From density inequalities to an energy bound: Zn¹³⁺

Zn¹³⁺ (chlorine-like zinc) has 17 electrons and a fixed nucleus, with H = Σᵢ(−½∇ᵢ² − 30/rᵢ) + W (continuum, nonrelativistic, atomic units), where W sums 1/rᵢⱼ over 136 pairs. A state with density ρ has kinetic energy T ≥ K∫ρ^(5/3) with K = 2.235 (Lieb–Thirring, with Frank, Hundertmark, Jex and Nam's constant), and ⟨W⟩ ≥ D(ρ) − C∫ρ^(4/3) with C = 1.68 (Lieb–Oxford), where D is the Hartree energy. Use them to bound Zn¹³⁺'s lowest energy E.

Bounds are rounded outwards (lower ones down, upper ones up). Gaps and percentages come from the printed numbers.

The Hartree–Fock determinant [Ne] 3s² 3p⁵ ²P° gives E ≤ −1702. It has T = 1702 against K∫ρ^(5/3) = 1234, and a repulsion 57 below its Hartree energy against the allowance C∫ρ^(4/3) = 120 (ρ spherically averaged). So Lieb–Thirring gives away 468, or 27% of T, and Lieb–Oxford 63.

Without W, Lieb–Thirring gives E ≥ −1.471 × 30² × 17^(1/3) ≥ −3405, where the exact shells give −30²(2/2 + 8/8 + 7/18) ≥ −2150. To keep W, use D(ρ) ≥ ∫Vρ − D(σ), which drops D(ρ − σ) ≥ 0. Here σ is a sum of Gaussians of charges q and radii a, with the potential V = Σq erf(r/a)/r. Then E ≥ 17μ − D(σ) + ∫min[Kρ^(5/3) − Cρ^(4/3) − (30/r − V + μ)ρ], minimized over ρ at each point. With (q, a) = (0.22, 0.0065), (1.4, 0.031), (4.6, 0.097), (10.8, 0.26) and μ = −21, E ≥ −2855. That is still 705 below the bare shells.

Instead, apply Lieb–Thirring only to a share ε of T, just to tame the concave term, and keep the rest exact. As f(ρ) = εKρ^(5/3) − Cρ^(4/3) ≥ −C²ρ/(4εK), that costs about εT + 17C²/(4εK) = 1702ε + 5.37/ε, which suggests ε ≈ 0.056. The full bound is best at ε = 0.054, which leaves 17 electrons in h = −0.473∇² − 30/r + V − C²/(0.216K), a shift of about 5.85. Then (q, a) = (1.4, 0.03), (7, 0.14), (8.6, 0.48) gives D(σ) ≤ 468.51 (the unrounded sum of self-energies near 26.1, 140, 61.5 and cross terms near 77.2, 28.2, 136) and, per electron, the lower bounds 1s² −376.13, 2s² −62.37, 2p⁶ −57.02, 3s² −22.86, 3p⁵ −21.20, so E ≥ −1370.84 − 468.51 ≥ −1840.

A better line under f is a tangent to its convex envelope g, taken at the local value of σ: f(ρ) ≥ g(σ) + g′(σ)(ρ − σ). For ε = 0.073, g = f above ρ = (C/(2εK))³ = 136, where the determinant has about 5.0 electrons. Now h = −0.4635∇² − 30/r + V + g′(σ), with (q, a) = (0.21, 0.016), (1.3, 0.036), (6.8, 0.14), (8.7, 0.47). The tables give its terms at a few radii (adding V's parts as rounded), and then its filled levels beside the unscreened ones.

r | σ | V | g′(σ)
0.02 | 6060 | 10 + 37 + 54 + 21 = 122 | 49.5
0.05 | 1130 | 4 + 25 + 53 + 21 = 103 | 6.17
0.1 | 284 | 2.1 + 13.0 + 46.8 + 20.6 = 82.5 | −2.97
0.2 | 70.4 | 1.0 + 6.5 + 32.5 + 19.7 = 59.7 | −4.32
0.5 | 4.85 | 0.4 + 2.6 + 13.6 + 15.1 = 31.7 | −4.32
1 | 0.163 | 0.2 + 1.3 + 6.8 + 8.7 = 17.0 | −4.32

subshell | electrons | −30²/(1.854n²) | determinant's orbital energy | level ≥
1s | 2 | −485 | −369 | −359.81
2s | 2 | −121 | −59.9 | −60.54
2p | 6 | −121 | −54.5 | −56.15
3s | 2 | −53.9 | −18.6 | −21.38
3p | 5 | −53.9 | −16.7 | −19.89

With D(σ) ≤ 471.68 (the unrounded sum of self-energies near 1.10, 18.7, 132, 64.2 and cross terms near 7.82, 11.4, 4.38, 69.0, 27.1, 136) and ∫[σg′(σ) − g(σ)] ≤ 29.45, E ≥ −1319.81 − 471.68 − 29.45 ≥ −1821. Other shares, with σ refitted, give:

ε | constant shift: E ≥ | tangent: E ≥ | gain
0.02 | −1948 | −1948 | none
0.04 | −1849 | −1844 | 5
0.1 | −1883 | −1826 | 57
0.3 | −2370 | −1930 | 440

Evaluating each step in the determinant splits the gap (uncertified):

step | constant, ε = 0.054 | tangent, ε = 0.073
Lieb–Oxford | 63.0 | 63.0
Lieb–Thirring on εT | 25.3 | 34.2
replacing f by a line | 45.5 | 19.0
D(ρ − σ) | 0.3 | 0.3
the rest (orbital relaxation, mesh and rounding) | 3.9 | 2.5

The pointwise, constant and tangent bounds miss the determinant by 68%, 8.1% and 7.0% of its energy. In the last, Lieb–Oxford causes 53% of the gap. The bound −1821 closes 73% of the bare shells' gap. Onsager's smearing, which needs no share of T, gives the best bound, E ≥ −1753. The pointwise, constant and tangent bounds took 0.5, 0.7 and 4 seconds, but the constant one started from the σ of Onsager's bound, which took 2.